Weighted Anderson clusters for a spin-(1, 3/2, ½, ½) Heisenberg strip with four sites, one triangle and one hexagon per cell

Each cell n ∈ ℤ has spins aₙ, bₙ, cₙ and dₙ of lengths 1, 3/2, ½ and ½ (ħ = 1), and

H = Σₙ [aₙ·bₙ + aₙ·dₙ + dₙ·aₙ₊₁ + aₙ·aₙ₊₁ + bₙ·cₙ + cₙ·cₙ₊₁].

Bound the ground-state energy per cell, e, by sharing each coupling among its copies in a finite cluster, equally and then optimally.

Gaps come from the printed, rounded bounds.

If the translates of K add up to H, then e is at least K's lowest level. All bounds are verified and rounded outwards. On the consecutive sites c₁, d₁, a₂, b₂, c₂, d₂, a₃ (written c₁…a₃), equal shares give

K = a₂·b₂ + a₂·d₂ + (1/2) (d₁·a₂ + d₂·a₃) + a₂·a₃ + b₂·c₂ + c₁·c₂.

The lowest sectors of K begin at −4.780 for total spin ½ (24 multiplets), −5.116 for 3/2 (35), −5.383 for 5/2 (30) and −3.161 for 7/2 (17). So e ≥ −5.383.

The lowest multiplet has ⟨d₁·a₂⟩ = −0.50 and ⟨d₂·a₃⟩ = 0.50. To first order, moving part of a positive coupling to a copy with a higher mean raises the level. Optimizing and rounding gives

K = a₂·b₂ + a₂·d₂ + 0.3 d₁·a₂ + 0.7 d₂·a₃ + a₂·a₃ + b₂·c₂ + c₁·c₂.

The lowest sectors of K begin at −5.012 for total spin ½, −5.2231 for 3/2, −5.189 for 5/2 and −2.989 for 7/2. So e ≥ −5.224.

Matrix-product states of bond dimension χ give e ≤ −4.352 (χ = 2), −4.590 (χ = 4), −4.673 (χ = 8), −4.709 (χ = 16), −4.719 (χ = 32) and −4.720 (χ = 48). For 7 of the 10 clusters tried, picked by their results, the table has the lower bound with equal shares, that level's total spin, and the bound with optimized shares. A gap is the distance to −4.720 as a fraction of |e| ≈ 4.720.

cluster | spins | states | equal shares | total spin | gap | optimized | gap | time
a₁…c₂ | 7 | 1152 | −5.149 | ½ | 9.1% | −5.149 | 9.1% | 0.02 s
a₁…d₂ | 8 | 2304 | −5.477 | 1 | 16% | −5.141 | 8.9% | 0.1 s
b₁…a₃ | 8 | 2304 | −5.386 | 1 | 14% | −5.207 | 10% | 0.08 s
c₁…b₃ | 8 | 2304 | −5.532 | 1 | 17% | −5.159 | 9.3% | 0.08 s
d₁…c₃ | 8 | 2304 | −5.477 | 1 | 16% | −5.141 | 8.9% | 0.1 s
c₁…c₃ | 9 | 4608 | −5.434 | 3/2 | 15% | −5.063 | 7.3% | 0.2 s
d₁…a₄ | 10 | 13824 | −5.137 | ½ | 8.8% | −4.922 | 4.3% | 0.6 s

So −4.922 ≤ e ≤ −4.720. The lower bound comes from the row d₁…a₄, by a separate certificate that is not printed. On a₁…d₂ optimizing gains 0.336. With the rest kept equal, reweighting aₙ·bₙ alone recovers 29% of the unrounded gain; aₙ·dₙ alone, 98%; bₙ·cₙ alone, under 0.1% (separate gains need not add up).

On d₁…a₄, the rounded shares below, listed from left to right, prove e ≥ −4.930. This cluster's −4.922 in the table above uses the shares before rounding. At the optimum, some state of the lowest level gives all copies of a term one mean. The means are uncertified.

term | copies' means at equal shares | new shares | common mean at the optimum | trial state
aₙ·bₙ | −2.04, −2.11 | 0.13, 0.87 | −2.120 | −2.121
aₙ·dₙ | −0.62, 0.25 | 0.48, 0.52 | −0.184 | −0.257
dₙ·aₙ₊₁ | −0.62, 0.28, −1.00 | 0, 0.72, 0.28 | −0.321 | −0.256
aₙ·aₙ₊₁ | −0.97, −1.01 | 0.54, 0.46 | −0.868 | −0.736
bₙ·cₙ | −1.05, −1.06 | 0.32, 0.68 | −1.042 | −1.137
cₙ·cₙ₊₁ | −0.39 | 1 | −0.387 | −0.214

With coupling J on cₙ·cₙ₊₁, the cluster c₁…a₃ has these rounded best shares. The upper bounds use χ ≤ 16.

J | equal-share bound | shares of dₙ·aₙ₊₁ | e ≥ | e ≤
0.25 | −5.153 | 0.35, 0.65 | −5.007 | −4.596
0.5 | −5.212 | 0.34, 0.66 | −5.057 | −4.625
1.5 | −5.613 | 0.3, 0.7 | −5.448 | −4.826
2 | −5.887 | 0.3, 0.7 | −5.720 | −4.973